Two protons and three neutrons in the 0g9/2 shell with a Gaussian force: bounds on the lowest I = 25/2, T = 1/2 level

Two protons and three neutrons occupy one j = 9/2 orbit, a finite basis of 20 states, as in the simplest model of ⁸⁵Mo on a ⁸⁰Zr core. In MeV,
H = −2 n₀ − 1.93 n₁ − 1.8 n₂ − 1.65 n₃ − 1.5 n₄ − 1.38 n₅ − 1.31 n₆ − 1.3 n₇ − 1.41 n₈ − 1.76 n₉,
where n_J counts the pairs of angular momentum J = 0, …, 9 (isospin 1 for even J, 0 for odd). The pair energies come, scaled and rounded, from an attraction ∝ exp(−r²/μ²) that is the same in all partial waves, with μ = 2 in units of the oscillator length. Bound E, the lowest of the nine levels with total spin I = 25/2 and isospin T = 1/2.

Bounds are rounded outwards (lower ones down, upper ones up), and the certificate's collected terms down. Gaps and percentages come from the printed numbers.

⟨H⟩ depends only on the mean n_J ≥ 0, so minimizing it under any conditions that every state obeys bounds E from below. There are 5·4/2 = 10 pairs, so E ≥ 10·(−2) = −20. Written as a sum over pairs, T² fixes Y = n₀ + n₂ + n₄ + n₆ + n₈ at T(T + 1)/2 + 3·5·3/8 = 6. Likewise I² fixes X = 2 n₁ + 6 n₂ + 12 n₃ + 20 n₄ + 30 n₅ + 42 n₆ + 56 n₇ + 72 n₈ + 90 n₉ at I(I + 1) + 5·3·j(j + 1) = 675/4 + 1485/4 = 540. These sum rules give −17.57, at n₀ = 7/2, n₈ = 5/2 and n₉ = 4.

The square of the rank-k multipole operator (k = 2, …, 9) can't be negative. Recoupled into pairs, it is G_k = 5 + 2 Σ R_k(J) n_J ≥ 0, with R_k(J) = −10(−1)^J{9/2 9/2 J; 9/2 9/2 k} (a 6j symbol). The isovector one (k ≥ 1) is G′_k = 15 + 2 (Σ_(J even) − 3 Σ_(J odd)) R_k(J) n_J ≥ 0. The SO(5) quasi-spin Casimir gives n₀ = [(5 − v)(21 − v)/4 + t(t + 1) − 3/4]/10 at seniority v and reduced isospin t. State counting allows (v, t) = (3, 1/2) and (5, 1/2), with n₀ = 9/10 and 0, so n₀ ≤ 9/10.

Of these 18 inequalities the minimum violates seven. Each step imposes the violated one that raises the bound most. Only the closest runners-up are named, and bounds come from the unrounded minima.
1. Imposing n₀ ≤ 9/10 gives E ≥ −17.14, at n₀ = 9/10, n₂ = 156/55, n₈ ≈ 2.26 and n₉ = 4. In its place, G′₁ (which was −9.4) would give −17.21, G₉ (which was −2.0) would give −17.30 and G₃ (which was −2.1) would give −17.31.
2. G′₁ = 15 − (198 n₀ − 570 n₁ + 174 n₂ − 450 n₃ + 118 n₄ − 234 n₅ + 30 n₆ + 78 n₇ − 90 n₈ + 486 n₉)/99 is −9.4 there. Imposing G′₁ ≥ 0 gives E ≥ −16.91, at n₀ = 9/10, n₁ ≈ 0.658, n₂ ≈ 1.96, n₈ ≈ 3.14 and n₉ ≈ 3.34.
3. G₃ = 5 − (6006 n₀ + 4550 n₁ + 2093 n₂ − 555 n₃ − 2429 n₄ − 2709 n₅ − 1120 n₆ + 1568 n₇ + 2940 n₈ − 1764 n₉)/3003 is −0.275 there. Imposing G₃ ≥ 0 gives E ≥ −16.88, at n₀ ≈ 0.693, n₁ ≈ 0.658, n₂ ≈ 2.18, n₈ ≈ 3.12 and n₉ ≈ 3.34.
Now all 18 hold, and n₀ ≤ 9/10 is no longer tight. For a certificate, subtract the conditions with rounded multipliers, collect terms, and give all 10 pairs the lowest coefficient:
H ≥ H − 0.0462 G′₁ − 0.124 G₃ − 0.358 (Y − 6) − 0.00457 (X − 540)
≥ 3.3028 − 2.0176 n₀ − 2.0173 n₁ − 2.0178 n₂ − 1.9378 n₃ − 1.9947 n₄ − 1.7382 n₅ − 1.8922 n₆ − 1.4548 n₇ − 2.0177 n₈ − 2.0174 n₉
≥ 3.3028 − 10·2.0178 ≥ −16.88.
Leaving out one group at a time, the linear program falls to −17.14 without the G′_k and to −16.91 without the odd-rank G_k, and can spare seniority or the even-rank G_k.

Trial states in this sector bound E from above. The best I = 25/2, T = 1/2 vector in 39 determinants (10 ms), with n_J ≈ 0.65, 0.26, 0.54, 0.33, 1.23, 0.34, 0.59, 0.55, 2.98, 2.52, gives E ≤ −15.77. (A state of greatest G₂ does as well, to two decimals.) The best vector's excess of 1.11 MeV over −16.88 comes from the certificate's terms (multiplier times value in the unrounded state), led by 0.124·2.78 for G₃ (31%), 0.563·0.546 for n₇ (28%), 0.0462·4.79 for G′₁ (20%), 0.2796·0.339 for n₅ (9%) and 0.1256·0.592 for n₆ (7%).

For O of the form a†a†a† (T1) or a†a†a (T2), the three-body terms of O†O + OO† ≥ 0 cancel, which leaves 49 matrix conditions on the n_J, of size ≤ 10. Step 3 violates nine, above all T2 at rank 3/2 and isospin 1/2. That one implies −74 n₀ − 57 n₁ − 16 n₂ + 49 n₃ + 84 n₄ + 68 n₅ + 53 n₆ − 2 n₇ − 38 n₈ + 53 n₉ ≥ 0, where step 3 has −65, and this cut alone gives −16.75. With all 49, a minimum (uncertified) has n_J ≈ 0.65, 0.42, 1.47, 0.40, 0.65, 0.00, 0.00, 0.19, 3.23, 2.99.
conditions | E ≥ | gap | time
sum rules | −17.57 | 220% | <1 ms
linear program | −16.88 | 135% | 2 ms
+ T1 | −16.88 | 135% | 30 ms
+ T2 | −16.46 | 84% | 60 ms
Gaps to the upper bound are shares of the 0.82 MeV of binding below −14.95, the mean energy of all T = 1/2 states. So −16.46 ≤ E ≤ −15.77 MeV, with the lower bound from the T2 row, whose own certificate isn't printed.

For 5 nucleons and I = 25/2, each isospin has its own value of Y, and so its own two lower bounds and upper bound:
T | levels | linear program | + T1, T2 | E ≤
1/2 | 9 | −16.88 | −16.46 | −15.77
3/2 | 4 | −16.32 | −15.96 | −15.19
5/2 | 1 | −14.43 | −14.21 | −14.07
The best trial state has T = 1/2, but these figures don't exclude T = 3/2 as the lowest.